Free energy of the repulsive lattice gas on the four-dimensional hypercubic lattice with two types of bond

The infinite four-dimensional hypercubic lattice has a site at each integer (x,y,z,w). Sites that differ by (1,0,0,0), (0,1,0,0) or (0,0,1,0) share a bond of type 1, and those that differ by (0,0,0,1) share a bond of type 2. Each site holds n = 0 or 1 particles. The Boltzmann weight has a factor (1/2)^(nᵢnⱼ) for each bond of type 1 and (7/8)^(nᵢnⱼ) for each bond of type 2. Z sums these weights on a box of N sites with free boundaries. Bound p = lim (ln Z)/N, which is −βf per site.

Bounds are rounded outwards (lower ones down, upper ones up). Gaps and percentages come from the printed numbers.

Give the states 0, 1 independent probabilities (3/4, 1/4) on every site. By Gibbs–Bogoliubov, p is at least any state's entropy plus its mean log weight, here 0.56234 + (3/16) ln(1/2) + (1/16) ln(7/8), so p ≥ 0.4240.

Order the sites by w, then z, then y, then x, and write the weight as a product of one factor W per site, which depends on that site and on a few earlier ones, its shield. Summing over the last site turns its W into a number R(shield), and so on backwards, so each site multiplies Z by between min R and max R. Moving a positive factor from some sites in one W to their translates in another leaves p unchanged, and can make R more even. Site 0 is the origin, and its shield is the first k of 1, 2, … = (−1,0,0,0), (0,−1,0,0), (0,0,−1,0), (0,0,0,−1), (1,−1,0,0), (0,1,−1,0), (1,0,−1,0), (1,1,−1,0), (0,0,1,−1), (0,1,0,−1), (1,0,0,−1), (2,−1,0,0), (0,2,−1,0), (−1,1,−1,0).

With nothing moved, only the sites that interact with site 0 matter.
W = (1/2)^(n₀n₁ + n₀n₂ + n₀n₃) · (7/8)^(n₀n₄), so R(0000) = 2, R(0001) = 15/8, R(0010) = R(0100) = R(1000) = 3/2, R(0011) = R(0101) = R(1001) = 23/16, R(0110) = R(1010) = R(1100) = 5/4, R(0111) = R(1011) = R(1101) = 39/32, R(1110) = 9/8, R(1111) = 1 + 7/64 = 71/64.
Hence 71/64 ≤ e^p ≤ 2, and 0.103 ≤ p ≤ 0.694.

At k = 4, move factors from 1 to 0; 2 to 0; 3 to 0 and 4 to 0.
W = (1/2)^(n₀n₁ + n₀n₂ + n₀n₃) · (7/8)^(3n₀ + n₀n₄ − n₁ − n₂ − n₃) · (27/28)^(n₀ − n₄), so R(0000) = 1.646, R(0001) = 1.623, R(0010) = R(0100) = R(1000) = 1.143 + 0.369 = 1.512, R(0011) = R(0101) = R(1001) = 1.520, R(0110) = R(1010) = R(1100) = 1.517, R(0111) = R(1011) = R(1101) = 1.546, R(1110) = 1.613, R(1111) = 1.548 + 0.109 = 1.657.
Hence, rounding outwards, 1.511 ≤ e^p ≤ 1.658, and 0.412 ≤ p ≤ 0.506.

Next, arbitrary moved factors are optimized for each side separately, the lower one by a local search. The upper bound is then the Markov entropy decomposition, which replaces the entropy per site by that of a site given its shield. Gaps are relative to Δ = p − 0.1399, the gain over uniformly random states, which is 0.310 at the midpoint of the best bounds.
k | shield states | p ≥ | p ≤ | gap/Δ | time
4 | 16 | 0.430 | 0.501 | 23% | 0.1 s
5 | 32 | 0.434 | 0.474 | 13% | 0.1 s
6 | 64 | 0.437 | 0.473 | 12% | 0.2 s
7 | 128 | 0.441 | 0.460 | 6.1% | 0.2 s
8 | 256 | 0.441 | 0.459 | 5.8% | 0.3 s
10 | 1,024 | 0.443 | 0.458 | 4.8% | 1 s
12 | 4,096 | 0.443 | 0.455 | 3.9% | 7 s
14 | 16,384 | 0.4462 | 0.4538 | 2.5% | 30 s

Adding (1,0,−1,0) at k = 7 divides the gap by 1.9, while adding (1,1,−1,0) at k = 8 removes 5.3% of it. The Bethe approximation, 0.4489, is not excluded by the bounds. At k = 8, the upper bound is 0.694 with nothing moved, 0.501 with one-site factors, 0.461 with pairs and 0.459 with triples, as with all factors.

The local distribution that attains the k = 14 upper bound has, uncertified, ⟨nᵢnⱼ⟩ = 0.041 on type 1, ⟨nᵢnⱼ⟩ = 0.054 on type 2 and ⟨nᵢ⟩ = 0.270, against 0.063, 0.063 and 0.250 in the product state. With an added weight w^(nᵢ) for each site, w = 4/5 gives p ≤ 0.3963 and w = 5/4 gives p ≤ 0.5167. As p is convex in ln w, with slope ⟨nᵢ⟩, chords to p ≥ 0.4462 prove 0.223 ≤ ⟨nᵢ⟩ ≤ 0.316, averaged over sites.